Magnetization steps of spins 1/2 on a polyhedron of 8 triangles and 6 quadrilaterals

All 12 sites have spin s = 1/2. H = Σ J Sᵢ·Sⱼ over 24 bonds:
J = 1 on the path 1–2–…–12, 1–6, 1–9, 2–10, 3–6, 3–10, 3–11, 4–11, 5–7, 6–9, 7–9, 7–11, 8–12, 10–12
Bound the lowest energy E(S) of each total spin. With M the total Sᶻ, which M are provably the ground state's in H − hM?

Bounds on E(S) are rounded outwards (lower ones down, upper ones up), and the largest ε is rounded up. Gaps, steps and percentages come from the printed numbers.

The polarized state has E(6) = 24×0.25 = 6. A magnon Σ uᵢS⁻ᵢ lowers this by ε if εuᵢ = Σⱼ J sⱼ(uᵢ − uⱼ). Here Σⱼ J sⱼ is 1.5 on {1,2,4,5,8,12} and 2.5 on {3,6,7,9,10,11}, which leads to ε(ε − 1)(ε − 2)(ε − 3)(ε² − (7/2)ε + 9/4)²(ε² − (11/2)ε + 27/4)² = 0. The largest ε is the top root of ε² − (11/2)ε + 27/4, just under 3.6514 (2-fold). Magnons are bosons whose hard cores and SᶻSᶻ repulsion (J > 0) only raise the energy, so E(6 − k) ≥ 6 − 3.6514k, and ε is the saturation field.

For S = 3, split H − 3.25M into solvable pieces, whose minima add up to a lower bound. S(A) sums the spins on the sites A, and a ⊗ b → c gives the sizes of two spins and of their sum. M′ is a piece's own M:
  S₁·S₂ − M′ is least at 1/2 ⊗ 1/2 → 0: −0.75 − 1×0 = −0.75; likewise S₄·S₅ and S₈·S₁₂
  0.5 S₃·S(2,4) − 0.75M′ is least at 1/2 ⊗ 1 → 1/2: 0.5×(−1) − 0.75×(1/2) = −0.875; likewise S₆·S(1,5), S₇·S(5,8), S₉·S(1,8), S₁₀·S(2,12) and S₁₁·S(4,12)
  0.25 S(1,6,9)² − 0.75M′ is least at spin 1/2: 0.25×0.75 − 0.75×(1/2) = −0.1875; likewise S(2,3,10)², S(3,4,11)², S(5,6,7)², S(7,8,9)² and S(10,11,12)²
  0.5 S(3,7)·S(6,11) − 0.5M′ is least at 1 ⊗ 1 → 0: 0.5×(−2) − 0.5×0 = −1; likewise S(3,9)·S(6,10) and S(7,10)·S(9,11)
Bonds in several pieces get their full J: 2×0.5 = 1 on 1–6, 3–6, 3–10 (and bonds equivalent by symmetry). The pieces' fields total 1 + 3×0.75 = 3.25 on 1, 2, 4, 5, 8, 12; 3×0.75 + 2×0.5 = 3.25 on 3, 6, 7, 9, 10, 11. Subtract the squares' s(s+1) terms, 3.375. The sum is −3×0.75 − 6×0.875 − 6×0.1875 − 3×1 − 3.375 = −15, so at M = S, E(S) ≥ −15 + 3.25S.

A moment bound minimizes ⟨H⟩ requiring only ⟨O†O⟩ ≥ 0 for spin polynomials O of a given degree (at degree 3, scalars and vectors on connected sites), and that S² acts as S(S+1) in the moments used. From degree 2 it also uses two facts about a sector's lowest state: ⟨[H, Sᵢ·Sⱼ×Sₖ]⟩ = 0, and ⟨[O, [H, O]]⟩ ≥ 0 for O = Σ c Sᵢ·Sⱼ. At S = 3 the sizes are 10 (<0.1 s), 160 (0.2 s) and 833 (1 s) moments. Certified bounds on E(S), with the pieces retuned for each S:
S | multiplets | magnons ≥ | pieces ≥ | degree 1 ≥ | degree 2 ≥ | degree 3 ≥ | trial ≤
5 | 11 | 2.348 | 2.000 | −3.962 | 2.294 | 2.348 | 2.349
4 | 54 | −1.303 | −2.000 | −6.461 | −0.893 | −0.759 | −0.725
3 | 154 | −4.955 | −5.250 | −8.408 | −3.338 | −3.194 | −3.120
2 | 275 | −8.606 | −7.000 | −9.840 | −5.029 | −4.831 | −4.647
1 | 297 | −12.257 | −8.000 | −10.783 | −6.197 | −5.991 | −5.769
0 | 132 | −15.909 | −9.000 | −11.251 | −6.792 | −6.724 | −6.721

Relative to the spectrum's width, about 6 + 6.721 = 12.721, the worst gaps to the trial energies are 72% for magnons (at S = 0), 18% for pieces (at S = 2), 50% for degree 1 (at S = 5), 3.4% for degree 2 (at S = 1) and 1.7% for degree 3 (at S = 1).

M = S is lowest wherever its trial energy − hS is below the lower bound − hS′ of every other spin S′. That proves these steps below saturation:
  M = 0 between h = 0 and −5.991 + 6.721 = 0.73
  M = 2 between h = −4.647 + 5.991 = 1.344 and −3.194 + 4.647 = 1.453
  M = 3 between h = −3.12 + 4.831 = 1.711 and −0.759 + 3.12 = 2.361
  M = 4 between h = −0.725 + 3.194 = 2.469 and 2.348 + 0.725 = 3.073
  M = 5 between h = 2.349 + 0.759 = 3.108 and 6 − 2.349 = 3.651
The widest of these, at M = 0, spans 20% of the saturation field. The table leaves M = 1 undecided.